A one-dimensional cluster A₂B with contact forces

The real line holds two bosons A of mass 2 and one particle B of mass 1. H = Σpᵢ²/2mᵢ + Σgᵢⱼδ(xᵢ − xⱼ) over three pairs (ħ = 1), where g(AA) = −2 and g(AB) = −1. Is A₂B stable, and where is the bottom E of its spectrum?

Decimal bounds, including those on the margin of stability, are rounded outwards (lower ones down, upper ones up). Percentages come from the printed bounds.

A pair of reduced mass μ has the cusp exp(−κ|x|), with κ = −μg: κ(AA) = 2 × 1 = 2 and κ(AB) = 1 × 2/3 = 2/3. So A₂ is bound at −½ × 2 × 2 = −2 and AB is bound at −½ × 2/3 × 1 = −1/3.

Hall–Post: the internal kinetic energy is the sum of the pairs' relative ones with weights (mᵢ + mⱼ)/5, and each weight divides that pair's energy. That gives E ≥ −2/(4/5) − 2 × (1/3)/(3/5) = −65/18 ≥ −3.6112.

Barta: E is at least the least Hψ/ψ of any positive ψ. The product ψ of the three cusps cancels every δ, and decays in each gap at the rate a = Σκ of the pairs spanning it. With vᵢ = −∂ᵢ ln ψ/mᵢ, the two orderings up to reflection have
ordering | a | v | Hψ/ψ = −Σ½mv² | probability
AAB | 8/3, 4/3 | −4/3, 2/3, 4/3 | −16/9 − 4/9 − 8/9 = −28/9 | 4/5
ABA | 8/3, 8/3 | −4/3, 0, 4/3 | −16/9 − 16/9 = −32/9 | 1/5
The least value, in ABA, proves E ≥ −32/9 ≥ −3.5556. The probabilities go as 1/Πa, halved for ABA with no separate mirror image, and averaging gives E ≤ −16/5 = −3.2000.

The v need not be a gradient. Squaring ∂ᵢ + mᵢvᵢ proves E ≥ −max Σ½mv² whenever the separation speeds of two neighbours, before and after their exchange, add up to at least −2g: 4 for AA and 2 for AB. The optimum rounds to this, with v reversed and negated in mirror images.
ordering | v | Σ½mv²
AAB | −1.35, 0.65, 1.38 | 3.1972
ABA | −1.27, 0, 1.27 | 3.2258
In AAB, for instance, AA has 2 × 2 = 4 and AB has 0.73 + 1.27 = 2 with ABA. Hence E ≥ −3.2258.

For an upper bound, let the rate in a gap depend freely on the two groups that it separates: a = 2.7 for A–AB and 1.4 for B–A₂.
ordering | probability | v | Σ½mv² | contacts Σga
AAB | 0.7941 | −1.35, 0.65, 1.4 | 3.225 | −5.4 − 1.4 = −6.8
ABA | 0.2059 | −1.35, 0, 1.35 | 3.645 | −2.7 − 2.7 = −5.4
The unrounded entries give E ≤ −3.2002, and sums of 3, 8 and 24 such functions, with identical particles told apart and then symmetrized, give −3.2016, −3.2019 and −3.2019 (0.54 s).

Against E ≤ −3.2019, relative gaps are 13% for Hall–Post, 11% for Barta and 0.047% for the unrounded v, whose bound is −3.2034 (7 ms). Uncertified, the optimum's multipliers (and the trial state) give probability 0.785 (0.791) to AAB and 0.215 (0.209) to ABA, while ⟨δ⟩ is 2.11 (2.11) for AA and 1.09 (1.09) for AB.

Thresholds are −2 for B + A₂ and −1/3 for A + AB. So A₂B is stable, by at least 1.2019 and at most 1.2034, against B + A₂.